Ground state of 15 particles with the Coulomb repulsion 1/r in a 2D Mexican-hat trap

15 identical classical particles move in 2 dimensions, each with the energy U = ρ⁴/4 − ρ² at distance ρ from the centre. Each of the 105 pairs adds v = 1/r, with r the straight-line distance. Enclose the lowest energy E₀ over all configurations.

Bounds, including the cost of any other n, are rounded outwards (lower ones down, upper ones up). Gaps come from the printed bounds.

The tangent in r² at r = 2.51 gives v ≥ 0.5976 − 0.03162r² (rounded outwards). As Σ_pairs r² ≤ 15 Σρ², each particle is left with U − 0.4743ρ² ≥ −2.1736, and E₀ ≥ 30.1. A regular 15-gon at ρ = 1.79 has the distances 0.744, 1.456, 2.104, 2.66, 3.1, 3.405, 3.56. Unrounded, they give v = 1.3435, 0.68676, 0.47522, 0.37588, 0.32254, 0.29370, 0.28087, with U = −0.637536, so E₀ ≤ 47.115.

The best of 600 numerical descents (one mirror line), with its particles grouped by ρ, and with distances and energies from the unrounded positions:
particles | ρ | azimuths φ (°) | nearest r | ΣU | Σv within
2 | 1.049 | 95 265 | 0.915 | −1.5946 | 0.4789
13 | 1.79 to 1.89 | 0 26 53 81 112 140 167 193 220 248 279 307 334 | 0.81 to 0.9 | −7.2179 | 39.7849
Pairs between rows add 15.3088. The total, verified and rounded up, gives E₀ ≤ 46.761.

Let K(x, x′) = Σ_m K_m(ρ, ρ′) cos m(φ − φ′). If each K_m is a positive semidefinite form in a few functions of ρ, then Σ_ij K, with i = j included, is a sum of squares. Subtracting it and sharing the one-body terms among the pairs gives E₀ ≥ 105 min [v − 2K(x, x′) + W(x) + W(x′)] with W = [U − K(x, x)]/14. With functions adapted to the trial configuration above, a semidefinite program picks K at sampled positions, and the minimum is then bounded rigorously on small cells, and far out by the growth of U. Its dual, the relaxed optimum, is a pair distribution that no configuration need have. The table gives its (uncertified) particle count and mean ρ in zones cut midway between the rows above. Gaps are relative to 15a|v′(a)| = 18.2, with a = 0.826 the median nearest distance.
functions for m = 0, 1, … | relaxed optimum | lower bound | gap | seconds
3 1 1 1 | 0.01 at 0.87, 14.99 at 1.75 | 39.67 | 39% | 3.9
4 2 2 1 1 1 | 0.48 at 0.82, 14.52 at 1.78 | 43.69 | 17% | 4.7
5 3 3 3 2 2 1 1 1 | 0.95 at 1.03, 14.05 at 1.79 | 45.978 | 4.3% | 6.3
7 5 5 4 4 3 3 2 2 2 1 1 1 | 2.03 at 1.13, 12.97 at 1.82 | 46.639 | 0.67% | 7.0
9 7 7 6 6 5 5 4 4 4 3 3 2 2 2 1 1 1 1 | 2.01 at 1.06, 12.99 at 1.82 | 46.741 | 0.11% | 15

A harmonic costs nothing on a thin ring where its own sum vanishes. On the trial's largest row, the unrounded angles give Σ_ij cos m(φ − φ′) = 0.01, 0.27, 0.01, 0.07, 0.02, 0.04, 0.06, 0.08, 0.48, 0.28, 6.15, 1.09, 143.28, 0.76 for m = 1 to 14. Most of the best kernel's gap of 0.020 is lost in passing from sampled positions to whole cells.

The number n of particles with ρ < 1.4375 is 2 in the trial and 2.01 in the best kernel's relaxed optimum. Once n is fixed, pairs with two, one or no particles there can have separate minima. For n = 2 a new kernel gives 1 × 0.440653 + 26 × 0.44534 + 78 × 0.445195 ≥ 46.744. One more kernel is made for n = 0 to 1 together and one for n = 3 to 15 together (64 s in all), and each n takes the best bound from any kernel, the earlier ones included:
n | E, at least
0 | 46.903
1 | 46.815
2 | 46.744
3 | 46.798
4 | 46.878
5 to 15 | 46.959
Every ground state thus has n = 2, and any other n costs at least 0.037 more. In all, 46.744 ≤ E₀ ≤ 46.761, a gap of 0.093% against the tangent's 92%.